Stability against breakup of charges (+2, +2, −1, −2) of masses (1, 1, 1, 1) in a plane

Four point charges move in a continuous plane, with H = Σ pᵢ²/2mᵢ + Σᵢ<ⱼ qᵢqⱼ/rᵢⱼ and ħ = 1. Particles 1 to 4 have charges +2, +2, −1, −2 and masses 1, 1, 1, 1. E is the bottom of the spectrum, at zero total momentum, with identical particles symmetric in space. Labels such as 13 name groups of particles. Is there a bound state, and by how much?

All bounds are rounded outwards (lower ones down, upper ones up), with T and the required −V rounded up. Percentages come from the printed numbers and, except the first trial function's, are rounded down.

By the HVZ theorem the continuum starts at the lowest breakup into two fragments. A trial energy proves binding only against lower bounds on those. A fragment with no attraction counts as 0, and a pair with attraction −g/r and ν = 1/mᵢ + 1/mⱼ has −2g²/ν. Triples are bounded below by a verified local energy (Barta) or by their pairs. Upper bounds come from Gaussians or from their own breakups. Rounded outwards:
13, 23: g = 2, ν = 2, energy −4
14, 24: g = 4, ν = 2, energy −16
123: [−4.0088, −4.0000], not shown to be below its pair 13
124: [−18.0741, −17.9453], at least 12% below its pair 14
134, 234: [−16.0620, −16.0001], at least 6.2×10⁻⁴% below its pair 14

The breakups, up to symmetry, are:
fragments | their charges | energy
13 + 24 | +1, 0 | −20
124 + 3 | +2, −1 | [−18.0741, −17.9453]
134 + 2 | −1, +2 | [−16.0620, −16.0001]
123 + 4 | +3, −2 | [−4.0088, −4.0000]
12 + 34 | +4, −3 | 0
The lowest is 13 + 24.

A first trial function is exp(−Σ aᵢⱼrᵢⱼ²), with a₁₃ = a₂₃ = 0.70, a₁₄ = a₂₄ = 2.7 and the rest zero. Its kinetic energy is Σaν ≈ (2 × 0.70 × 2 + 2 × 2.7 × 2) ≈ 13.60. Each ⟨1/r⟩ is √(2π/Ω), where Ω is the pair's resistance in a network of conductances aᵢⱼ: Ω₁₂ = 0.5882, Ω₁₃ = Ω₂₃ = 0.8613, Ω₁₄ = Ω₂₄ = 0.3322, Ω₃₄ = 0.8995. The potential energy is 4 × 3.268 − 4 × 2.701 − 8 × 4.349 + 2 × 2.643 ≈ −27.24. The total, about −13.64, is 32% short of −20.0000.

Sums of such Gaussians, symmetrized and with every aᵢⱼ locally optimized as a random search adds terms, under a growing cap on their widths, give in ball arithmetic the upper bounds U. Margins are relative, and rounded down.
Gaussians | U | margin below −20.0000 | seconds
1 | −16.90 | −15.5% | 0.01
3 | −20.33 | 1.65% | 0.05
8 | −21.81 | 9.05% | 0.2
20 | −22.2337 | 11.1% | 0.7
60 | −22.3188 | 11.5% | 2.3
200 | −22.3257 | 11.6% | 8.6

U first passes −20.0000 with three Gaussians. The system is bound, by at least 2.32. A separate splitting of H into triples gives E ≥ −24.930, so the binding energy is at most 4.93.

In the last trial state (⟨1/r⟩ is rounded so as to raise the energy, and ⟨r⟩ is uncertified):
pairs | qᵢqⱼ | ⟨1/r⟩ | ⟨r⟩ | ⟨r⟩ of the pair alone
12 | +4 | 2.6554 | 0.572 | –
13, 23 | −2 | 3.4041 | 0.557 | 0.500
14, 24 | −4 | 5.8659 | 0.385 | 0.250
34 | +2 | 2.6355 | 0.605 | –
Its potential energy is thus V ≤ −44.651, and its kinetic energy is found to be T ≤ 5.5855/m₁ + 5.5855/m₂ + 2.2577/m₃ + 8.8972/m₄. For other masses the same state, best dilated, gives E ≤ −V²/(4T). That proves binding if it's below each breakup whose fragments don't have opposite charges, since a 1/r tail binds any that do. For example:
change | T | E ≤ | those breakups ≥ | verdict
m₁ × 0.8 | 23.723 | −21.010 | −19.556 (13 + 24) | bound
m₁ × 1.25 | 21.209 | −23.500 | −21.778 (14 + 23) | bound
m₃ × 0.8 | 22.891 | −21.773 | −19.556 (13 + 24) | bound
m₃ × 1.25 | 21.875 | −22.785 | −20.445 (13 + 24) | bound
m₄ × 0.8 | 24.551 | −20.301 | −18.223 (13 + 24) | bound
m₄ × 1.25 | 20.547 | −24.257 | −21.778 (13 + 24) | bound
m₁ and m₂ × 0.8 | 25.119 | −19.842 | −17.778 (13 + 24) | bound
m₁ and m₂ × 1.25 | 20.092 | −24.807 | −22.223 (13 + 24) | bound
At the original masses it's enough that −V ≥ 42.263 > √(4 × 22.326 × 20.0000). The repulsions add up to at most 15.90 and can only raise thresholds, so they could all be 15% stronger.